Is the CCSD density matrix that of any state? Thiirene (C₂H₂S) with C–H at 1.6 Å, (8e, 8o)

The model geometry is planar C2v, with these bond lengths in Å: C1–C2 1.28; each C–S 1.84; C1–H1, C2–H2 1.08. Angle: H1–C1–C2 152°. From there C1–H1 and C2–H2 are set to 1.6 Å, the pieces moving rigidly. H is the Coulomb Hamiltonian of 8 electrons in the 8 natural orbitals of a ¹A₁ CASSCF/cc-pVDZ solution, with 11 inner orbitals (6 a₁, 2 b₁, 3 b₂) kept full. This finite model is defined by its integrals in double precision, and its lower bounds say nothing about the continuum.

Orbitals (C2v labels; main atomic weights):
1 (a₁): mixed; C 2p 64%, C 2s 31%
2 (b₂): σ(C–H); H 1s 44%, C 2p 32%
3 (a₁): σ(C–H); H 1s 43%, C 2p 39%
4 (b₁): π(C1–C2); C 2p 98%
5 (a₁): σ*(C–H); H 1s 56%, C 2p 25%
6 (a₂): π*(C1–C2); C 2p 99%
7 (b₂): σ*(C–H); H 1s 53%, C 2s 22%
8 (b₂): σ*(C1–C2); C 2p 68%, C 2s 22%

The determinant Φ with occupations |22220000⟩ lies at −474.1382 hartree. E is H's lowest singlet eigenvalue, in millihartree (mEh) from there, and −E will be called the correlation energy. Which positivity conditions do the CCSD moments break, and does that take the CCSD energy below E?

Energy bounds are rounded outwards (lower ones down, upper ones up), and the Hartree–Fock, MP2, CCSD and CCSD(T) energies towards E. The bounds' gaps, and the percentages that follow, come from the printed numbers.

⟨H⟩ is linear in the one- and two-electron density matrices (the moments), so its minimum under conditions that every state obeys is a lower bound, here certified in interval arithmetic. The minimizing moments are called the optimum. With annihilators a, occupations n = a†a and their total N, ⟨B†B⟩ ≥ 0 for any linear combination B of monomials aa (D), a†a† (Q) or a†a (G). For aaa (T1) or a†aa (T2), the three-electron terms cancel in ⟨B†B + BB†⟩ ≥ 0. The moments are spin-invariant, and obey the sum rules ⟨X(N − 8)⟩ = ⟨XS_z⟩ = 0 for X = 1 or a†a.

Full CI (480 ¹A₁ functions) gives a state Ψ with the leading weights |22220000⟩ 0.875, |21121010⟩ 0.032, |22200200⟩ 0.026, |22022000⟩ 0.010, |20220020⟩ 0.0083, |20222000⟩ 0.0079. Ψ proves E ≤ −139.013 and is numerically exact, so a lower bound's gap to that is its own slack. MP2, CCSD (iterated from the CISD amplitudes) and CCSD(T) are floating-point values for the same H, on the restricted Hartree–Fock solution that Φ relaxes to. Its HOMO–LUMO gap is 0.61 hartree. In mEh from Φ, it lies at −0.198, MP2 at −97.159, CCSD at −137.986 and CCSD(T) at −138.574.

The CCSD moments are symmetrized matrix elements between its left (Λ) and right states. They obey the sum rules and give its energy, but since the two states differ, squares need not be positive. Like the optima, they are uncertified. In this selection, n with no arrow counts both spins, and S is an orbital's spin.
rounded mean of | Ψ | CCSD | DQG+T1+T2 | DQG
n₁ | 1.978 | 1.979 | 1.977 | 1.974
n₂ | 1.921 | 1.922 | 1.920 | 1.912
n₃ | 1.920 | 1.921 | 1.919 | 1.916
n₄ | 1.918 | 1.919 | 1.917 | 1.896
n₅ | 0.083 | 0.082 | 0.084 | 0.094
n₆ | 0.082 | 0.081 | 0.083 | 0.103
n₇ | 0.079 | 0.078 | 0.080 | 0.083
n₈ | 0.019 | 0.019 | 0.020 | 0.023
a†₆↑a†₆↓a₄↓a₄↑ | −0.166 | −0.166 | −0.166 | −0.177
a†₅↑a†₅↓a₃↓a₃↑ | −0.103 | −0.101 | −0.103 | −0.112
a†₇↑a†₇↓a₂↓a₂↑ | −0.093 | −0.091 | −0.093 | −0.103
S₂·S₃ | −0.025 | −0.026 | −0.025 | −0.024
S₅·S₇ | −0.025 | −0.026 | −0.025 | −0.026

An eigenvalue is the least value of a condition's mean square over B with coefficients of norm 1. For the CCSD moments:
condition | eigenvalue | its operator B
D | −0.00032 | 0.83 a₆↓a₆↑ − 0.44 a₇↓a₇↑ − 0.28 a₅↓a₅↑ + 0.14 a₄↓a₄↑ + …
Q | −0.00034 | 0.81 a†₄↑a†₄↓ − 0.45 a†₂↑a†₂↓ − 0.30 a†₃↑a†₃↓ + 0.13 a†₆↑a†₆↓ + 0.12 a†₁↑a†₃↓ + …
G | −0.00043 | 0.69 a†₄↑a₆↓ + 0.50 a†₂↑a₅↓ + 0.48 a†₃↑a₇↓ − 0.11 a†₃↑a₈↓ + …
T1 | above −10⁻⁵ | –
T2 | −0.00028 | 0.56 n₆↑a₄↑ + 0.46 n₆↓a₄↑ − 0.24 a†₄↓a₆↓a₆↑ + 0.22 n₈↑a₄↑ + 0.20 a†₈↑a₆↑a₁↑ + …

CCSD violates D, for example on orbitals 2 [σ(C–H)], 4 [π(C1–C2)], 5 [σ*(C–H)] and 6 [π*(C1–C2)]. Take B₁ = a₄↓a₂↑, B₂ = a₄↑a₂↓ and B₃ = a₆↓a₅↑.
rounded mean of | Ψ | CCSD
B₁†B₁ = n₂↑n₄↓ | 0.92402 | 0.92352
B₂†B₂ = n₂↓n₄↑ | 0.92402 | 0.92352
B₃†B₃ = n₅↑n₆↓ | 0.00452 | 0.00296
B₁†B₂ = a†₂↑a†₄↓a₄↑a₂↓ | −0.00280 | −0.00295
B₁†B₃ = a†₂↑a†₄↓a₆↓a₅↑ | 0.03638 | 0.03593
B₂†B₃ = a†₂↓a†₄↑a₆↓a₅↑ | −0.03833 | −0.03915
For B = B₁ − B₂ − 23B₃, the last column gives ⟨B†B⟩ = 0.92352 + 0.92352 + 529×0.00296 + 2×0.00295 − 46×0.03593 − 46×0.03915 = −0.03490, against 0.80806 in Ψ.

CCSD violates Q, for example on orbitals 1 [mixed], 4 [π(C1–C2)] and 6 [π*(C1–C2)]. Take B₁ = a†₆↑a†₆↓, B₂ = a†₄↑a†₄↓ and B₃ = a†₁↑a†₁↓.
rounded mean of | Ψ | CCSD
B₁†B₁ = (1−n₆↑)(1−n₆↓) = 1 − n₆↑ − n₆↓ + n₆↑n₆↓ | 0.94784 | 0.94828
B₂†B₂ = (1−n₄↑)(1−n₄↓) = 1 − n₄↑ − n₄↓ + n₄↑n₄↓ | 0.02977 | 0.02919
B₃†B₃ = (1−n₁↑)(1−n₁↓) = 1 − n₁↑ − n₁↓ + n₁↑n₁↓ | 0.00462 | 0.00433
B₁†B₂ = a₆↓a₆↑a†₄↑a†₄↓ = a†₄↑a†₄↓a₆↓a₆↑ | −0.16593 | −0.16570
B₁†B₃ = a₆↓a₆↑a†₁↑a†₁↓ = a†₁↑a†₁↓a₆↓a₆↑ | −0.01350 | −0.01337
B₂†B₃ = a₄↓a₄↑a†₁↑a†₁↓ = a†₁↑a†₁↓a₄↓a₄↑ | 0.00354 | 0.00358
For B = B₁ + 6B₂ − 2B₃, the last column gives ⟨B†B⟩ = 0.94828 + 36×0.02919 + 4×0.00433 − 12×0.16570 + 4×0.01337 − 24×0.00358 = −0.00440, against 0.01592 in Ψ.

CCSD violates G, for example on orbitals 2 [σ(C–H)], 4 [π(C1–C2)], 5 [σ*(C–H)] and 6 [π*(C1–C2)]. Take B₁ = a†₆↑a₂↓, B₂ = a†₅↑a₄↓ and B₃ = a†₂↑a₆↓.
rounded mean of | Ψ | CCSD
B₁†B₁ = n₂↓(1−n₆↑) = n₂↓ − n₂↓n₆↑ | 0.92270 | 0.92211
B₂†B₂ = n₄↓(1−n₅↑) = n₄↓ − n₄↓n₅↑ | 0.92065 | 0.92004
B₃†B₃ = (1−n₂↑)n₆↓ = n₆↓ − n₂↑n₆↓ | 0.00318 | 0.00157
B₁†B₂ = a†₂↓a₆↑a†₅↑a₄↓ = −a†₂↓a†₅↑a₆↑a₄↓ | −0.00080 | −0.00078
B₁†B₃ = a†₂↓a₆↑a†₂↑a₆↓ = −a†₂↑a†₂↓a₆↓a₆↑ | 0.01554 | 0.01445
B₂†B₃ = a†₄↓a₅↑a†₂↑a₆↓ = −a†₂↑a†₄↓a₆↓a₅↑ | −0.03638 | −0.03593
For B = B₁ − 2B₂ − 50B₃, the last column gives ⟨B†B⟩ = 0.92211 + 4×0.92004 + 2500×0.00157 + 4×0.00078 − 100×0.01445 − 200×0.03593 = −0.10061, against 3.72850 in Ψ.

The lower bounds L are:
conditions | L | gap over −E | seconds
DQ | −1382.571 | 895% | 0.2
DQG | −154.256 | 11% | 0.3
DQG+T1 | −143.791 | 3.4% | 0.6
DQG+T1+T2 | −139.658 | 0.46% | 3.1
Each comes with an identity ⟨H⟩ − L = a sum of squares, which holds for any moments that obey the sum rules. Split by condition, the certificates found give, in mEh:
certificate | moments | D | Q | G | T1 | T2 | rounding | ⟨H⟩ − L
DQ | Ψ | 520.919 | 722.638 | – | – | – | 0.001 | 1243.558
DQ | CCSD | 521.225 | 723.360 | – | – | – | 0.000 | 1244.585
DQG | Ψ | 1.222 | 2.884 | 11.136 | – | – | 0.001 | 15.243
DQG | CCSD | 1.156 | 2.848 | 12.265 | – | – | 0.001 | 16.270
DQG+T1 | Ψ | 0.319 | 0.084 | 2.065 | 2.309 | – | 0.001 | 4.778
DQG+T1 | CCSD | 0.136 | 0.070 | 3.272 | 2.327 | – | 0.000 | 5.805
DQG+T1+T2 | Ψ | 0.011 | 0.018 | 0.287 | 0.016 | 0.312 | 0.001 | 0.645
DQG+T1+T2 | CCSD | 0.013 | 0.001 | 0.819 | 0.022 | 0.816 | 0.001 | 1.672

CCSD is at least 1.027 mEh above E (about 0.74% of −E), although no state has its moments. CCSD(T) is at least 0.439 mEh above E (about 0.32% of −E). MP2 is at least 41.854 mEh above E (about 30% of −E).